Model of an ion on sidebands of two modes: bounds on ⟨σz⟩

A doublet (σz = ±1, σ₊ = σ₋† = |↑⟩⟨↓|) couples to untruncated oscillators a and b. In units of a's quantum,
H = a†a + 0.75b†b + 1.5σz + 0.4(a²σ₊ + a†²σ₋) + 0.6(b†σ₊ + bσ₋).
Enclose ⟨σz⟩ in the lowest of the states that H connects to |0,0,↑⟩ (no quanta in a, none in b).

Bounds are rounded outwards (lower ones down, upper ones up), and pivots are rounded down. Widths come from the printed numbers.

bσ₋ annihilates |0,0,↑⟩, and a†²σ₋ and b†σ₊ alternately generate |0,0,↑⟩, |2,0,↓⟩, |2,1,↑⟩, |4,1,↓⟩, |4,2,↑⟩, …. In this chain d(n) = ⟨n|H|n⟩ and β(n) = ⟨n−1|H|n⟩², counting sites from 0.
|2j,j,↑⟩: d(2j) = 2j + 0.75j + 1.5 = 2.75j + 1.5, β(2j) = 0.36j.
|2j+2,j,↓⟩: d(2j+1) = (2j+2) + 0.75j − 1.5 = 2.75j + 0.5, β(2j+1) = 0.16(2j+2)(2j+1).
Thus d = 1.5, 0.5, 4.25, 3.25, 7, 6, 9.75, 8.75, … and β = 0, 0.32, 0.36, 1.92, 0.72, 4.8, 1.08, 8.96, ….

The lowest state is a trial state for H + εσz, whose lowest level therefore obeys E(ε) ≤ E(0) + ε⟨σz⟩. So E(0) is needed from above, and E(±ε) from below. The state ψ = (42, −100, 17, −8, 1) has Σψ² = 12118 and Σdψ² = 2646 + 5000 + 1228.25 + 208 + 7 = 9089.25, and the links subtract 2(4200√0.32 + 1700√0.36 + 136√1.92 + 8√0.72) ≥ 7182.2, so ⟨H⟩ ≤ (9089.25 − 7182.2)/12118 ≤ 0.1574. Its own value of σz, (1764 − 10000 + 289 − 64 + 1)/12118 ≈ −0.661, is no bound.

For ε = 0.05, d(2j) = 2.75j + 1.55 and d(2j+1) = 2.75j + 0.45. For any weight q > 0, a link can lower the energy by at most qψ(n)² + (β/q)ψ(n−1)², by a completed square. So H ≥ diag R, with R(n) = d(n) − q(n) − β(n+1)/q(n+1) and q(0) = 0. The weights q(2j) = 0.625j and q(2j+1) = 0.625(2j+2) give
R(2j) = 2.75j + 1.55 − 0.625j − 0.256(2j+1) = 1.613j + 1.294,
R(2j+1) = 2.75j + 0.45 − 0.625(2j+2) − 0.576 = 1.5j − 1.376.
Beyond site 4, R(n) ≥ R(5) = 1.624 ≥ x = 0.1234, so there the pivots of H − x, eliminated inwards by p(n) = d(n) − x − β(n+1)/p(n+1), are at least q(n). From q(5) = 3.75, rounding down:
p(4): 6.9266 − 4.8/3.75 → 5.6466
p(3): 3.0766 − 0.72/5.6466 → 2.949
p(2): 4.1766 − 1.92/2.949 → 3.5255
p(1): 0.3266 − 0.36/3.5255 → 0.2244
p(0): 1.4266 − 0.32/0.2244 → 0.0005
All are positive, so E(0.05) ≥ 0.1234.

For ε = −0.05, d(2j) = 2.75j + 1.45 and d(2j+1) = 2.75j + 0.55. The same q gives R(2j) = 1.613j + 1.194 and R(2j+1) = 1.5j − 1.276. Beyond site 4, R(n) ≥ R(5) = 1.724 ≥ x = 0.1891, and from q(5) = 3.75:
p(4): 6.7609 − 4.8/3.75 → 5.4809
p(3): 3.1109 − 0.72/5.4809 → 2.9795
p(2): 4.0109 − 1.92/2.9795 → 3.3664
p(1): 0.3609 − 0.36/3.3664 → 0.2539
p(0): 1.2609 − 0.32/0.2539 → 0.0005
So E(−0.05) ≥ 0.1891.

Hence ⟨σz⟩ ≥ (0.1234 − 0.1574)/0.05 = −0.68 and ⟨σz⟩ ≤ (0.1574 − 0.1891)/0.05 = −0.634. With more digits in the energies:
last site kept | ε | lower | upper | width/range of σz
2 | ±0.1 | −0.97 | −0.45 | 0.26
2 | ±0.01 | −2.35 | 1.04 | 1.7
2 | ±0.001 | −17.6 | 16.3 | 17
4 | ±0.1 | −0.689 | −0.621 | 0.034
4 | ±0.01 | −0.674 | −0.641 | 0.017
4 | ±0.001 | −0.79 | −0.52 | 0.14
8 | ±0.1 | −0.687 | −0.623 | 0.032
8 | ±0.01 | −0.6608 | −0.6544 | 0.0032
8 | ±0.001 | −0.65794 | −0.65729 | 3.3e-4

The curvature −E″(0) ≈ 0.64 adds about 0.64|ε| to the width at small ε, while errors in the energies are divided by |ε|. From the row with last site 8 and ε = ±0.001, −0.65794 ≤ ⟨σz⟩ ≤ −0.65729.